Moment hierarchy for the mixed-spin (1, 1/2) Heisenberg model on a 4/9-depleted face-centred cubic lattice, J = (0.6, 1, −0.8)

Spins 1 (A sites) and 1/2 (B sites) sit on an infinite face-centred cubic lattice with 4/9 of its sites removed. Its 3D cell has five sites (A1 to A4, B), and A3(−1,0,0) is A3 shifted by (−1,0,0) cells. Each cell's 14 bonds form three symmetry classes:
class 1, J₁ = 0.6: A1–A3, A1–A3(−1,0,0), A1–A4, A1–A4(−1,0,0), A2–A3, A2–A3(−1,0,0), A2–A4, A2–A4(−1,0,0) (making one-dimensional strands)
class 2, J₂ = 1: A1–B(−1,0,−1), A2–B(0,−1,0), A3–B, A4–B(0,−1,−1) (making four-arm stars)
class 3, J₃ = −0.8: A1–A2, A3–A4 (making dimers)
H = Σ J Sᵢ·Sⱼ counts each bond once, with ħ = 1. Bound the ground-state energy per site, e.

Bounds and proved ranges are rounded outwards (lower ends down, upper ends up). Gaps and percentages come from the printed numbers.

Let c₁, c₂, c₃ be the means of ⟨S·S⟩ over each class. Then e = 0.96 c₁ + 0.8 c₂ − 0.32 c₃. Adding angular momenta shows −c₃ ≥ −1 on a bond, 4c₂ ≥ −5/2 on a four-arm star (B, A3, A2(0,1,0), A1(1,0,1), A4(0,1,1)) and 4c₁ + c₂ ≥ −11/2 on a five-arm star (A1, B(−1,0,−1), A3, A4, A3(−1,0,0), A4(−1,0,0)). Multiplying by 0.32, 0.14 and 0.24 and summing gives e ≥ −1.9900.

Any state bounds e from above. These repeat a unit along the given cell vectors, perhaps with commuting or disjoint gates on top, so that interval arithmetic can evaluate them on the infinite lattice.
optimized unit | repeated by | e ≤
ten unentangled spins | (1,0,0) (1,−1,1) (0,1,1) | −1.68 + 10⁻⁶
ten spins with 28 commuting gates exp(−iθSᶻSᶻ), one a bond, in local axes | (1,0,0) (1,−1,1) (0,1,1) | −1.8395
two 10-site clusters | (2,0,0) (1,−1,−1) (0,1,−1) | −1.7853
two 10-site clusters joined by six 3-site gates | (2,0,0) (1,−1,1) (1,−1,−1) | −1.8299

The matrix ⟨P†Q⟩ over any list of operators is positive semidefinite in every state. A ground state averaged over symmetries keeps its energy, so entries can be equated under translations and 16 point operations, and many vanish or coincide by spin symmetries and time reversal. Optimizing over the remaining entries, or moments, is a semidefinite program, whose dual certificate is verified in interval arithmetic. Lists are centred on A1 and B, with 1 included, and reach is the sum of an operator's sites' distances from the centre, in bonds. For example, with A1, A3, B(−1,0,−1) as sites 0 to 2, the matrix's real part, summed over components, includes
P \ Q | S₀ | S₁ | S₂ | iS₀×S₁ | iS₀×S₂
S₀ | 2 | c₁ | c₂ | −c₁ | −c₂
S₁ | c₁ | 2 | ⟨S₁·S₂⟩ | c₁ | 0
S₂ | c₂ | ⟨S₁·S₂⟩ | 3/4 | 0 | c₂
iS₀×S₁ | −c₁ | c₁ | 0 | 4 − c₁ − ⟨(S₀·S₁)²⟩ | 2⟨S₁·S₂⟩ − Re⟨(S₀·S₁)(S₀·S₂)⟩
iS₀×S₂ | −c₂ | 0 | c₂ | 2⟨S₁·S₂⟩ − Re⟨(S₀·S₁)(S₀·S₂)⟩ | 1 − (1/2)c₂

rung | operators added (how many at each centre) | moments | e ≥ | relative gap to −1.8395 | uncertified c₁, c₂, c₃ | seconds
1 | Sᵢ to reach 1 (7+5) | 9 | −3.5398 | 92% | −2.00, −1.22, 2.00 | <0.1
2 | Sᵢ to reach 3 (53+53) | 97 | −3.5398 | 92% | −2.00, −1.22, 2.00 | <0.1
3 | Sᵢ·Sⱼ on bonds to reach 4 (30+48) | 207 | −3.1780 | 73% | −2.00, −0.77, 2.00 | <0.1
4 | Sᵢ×Sⱼ on bonds to reach 4 (30+48) | 400 | −1.9300 | 4.9% | −1.18, −0.60, 0.99 | 0.2
5 | rank-2 SᵢSⱼ on bonds to reach 4 (30+48) | 400 | −1.9300 | 4.9% | −1.18, −0.60, 0.99 | 0.2
6 | products of spins two steps apart to reach 3 (111+78) | 998 | −1.9051 | 3.6% | −1.17, −0.59, 0.98 | 0.8
7 | three-spin products to reach 2 (60+24) | 1284 | −1.9024 | 3.4% | −1.17, −0.58, 0.98 | 1
8 | Sᵢ to reach 5 (195+215); Sᵢ·Sⱼ on bonds to reach 5 (72+100); Sᵢ×Sⱼ on bonds to reach 6 (96+108); rank-2 SᵢSⱼ on bonds to reach 5 (72+100) | 4454 | −1.8890 | 2.7% | −1.16, −0.58, 0.98 | 32
Rank 2 is the symmetric traceless part of the tensor product, and pairs two steps apart get all three products. Three-spin products live on connected triples, as Sᵢ(Sⱼ·Sₖ) and Sᵢ·(Sⱼ×Sₖ). The levels of a bond require −c₃ ≥ −1, but rungs 1, 2 and 3 have −2.00, −2.00 and −2.00. Rung 4 has −0.99.

Starting from rung 7's −1.9024, each group of operators is either dropped or extended by one shell, and the extensions' gains were used to choose rung 8:
operators | e ≥ if dropped | next reach (how many) | moments | e ≥ if extended
Sᵢ | −1.9476 | 4 (117+107) | 2026 | −1.8952
Sᵢ·Sⱼ on bonds | −1.9059 | 5 (72+100) | 1663 | −1.9022
Sᵢ×Sⱼ on bonds | −1.9474 | 5 (72+100) | 2035 | −1.8959
rank-2 SᵢSⱼ on bonds | −1.9024 | 5 (72+100) | 2414 | −1.9024
products of spins two steps apart | −1.9144 | not run | – | –
three-spin products | −1.9051 | 3 (148+104) | 2180 | −1.9009
Dropping Sᵢ costs most, 0.0452 or 72% of that rung's gap. Of the extensions that were run, that of Sᵢ gains most, 0.0072 or 11% of that rung's gap. Adding Sᵢ·Sⱼ on bonds gained 0.3618 at first, but only 0.0035 of that is lost by dropping them now.

Rung 8 raises the −1.9900 worked out above to −1.8890, with a separate certificate that isn't printed. So −1.8890 ≤ e ≤ −1.8395, which is 0.1595 to 0.2090 below the unentangled state's −1.68. Quantum Monte Carlo on 1440 sites at temperature 1/20 gives an uncertified −1.8709 ± 0.0004, 37% of the way from the lower bound to the upper. Minimizing and maximizing a mean under rung 7 and e ≤ −1.8395 bounds it too.
symmetry-averaged mean | rung 8, uncertified | best trial state | proved range
c₁ | −1.159 | −1.109 | −1.205 to −1.075
c₂ | −0.578 | −0.576 | −0.624 to −0.454
c₃ | 0.983 | 0.981 | ≥ 0.880
S·S on A1–A1(1,0,0) (2 steps) | 0.913 | not run | ≥ 0.631
S·S on A1–A3(−1,0,−1) (2 steps) | 0.843 | not run | 0.189 to 0.997
S·S on A1–A2(0,1,0) (3 steps) | −0.841 | not run | −1.105 to −0.152
S·S on A1–B(0,0,−1) (3 steps) | −0.424 | not run | not run
S·S on A1–A3(0,0,−1) (4 steps) | 0.833 | not run | not run

At other values of J₃, rung 7 and a state with commuting gates, its repeating unit and angles chosen afresh for each row, give these bounds, beside the rung's uncertified means:
J₃ | e ≥ | e ≤ | relative gap | c₁ | c₂ | c₃ | S·S on A1–A1(1,0,0)
−1.4 | −2.1390 | −2.0754 | 3.1% | −1.17 | −0.58 | 0.99 | 0.93
−1.2 | −2.0600 | −1.9967 | 3.2% | −1.17 | −0.58 | 0.99 | 0.93
−1 | −1.9811 | −1.9181 | 3.3% | −1.17 | −0.58 | 0.99 | 0.93
−0.6 | −1.8238 | −1.7611 | 3.6% | −1.17 | −0.58 | 0.98 | 0.93
−0.4 | −1.7453 | −1.6827 | 3.7% | −1.17 | −0.59 | 0.98 | 0.93
0 | −1.5889 | −1.5263 | 4.1% | −1.16 | −0.59 | 0.97 | 0.93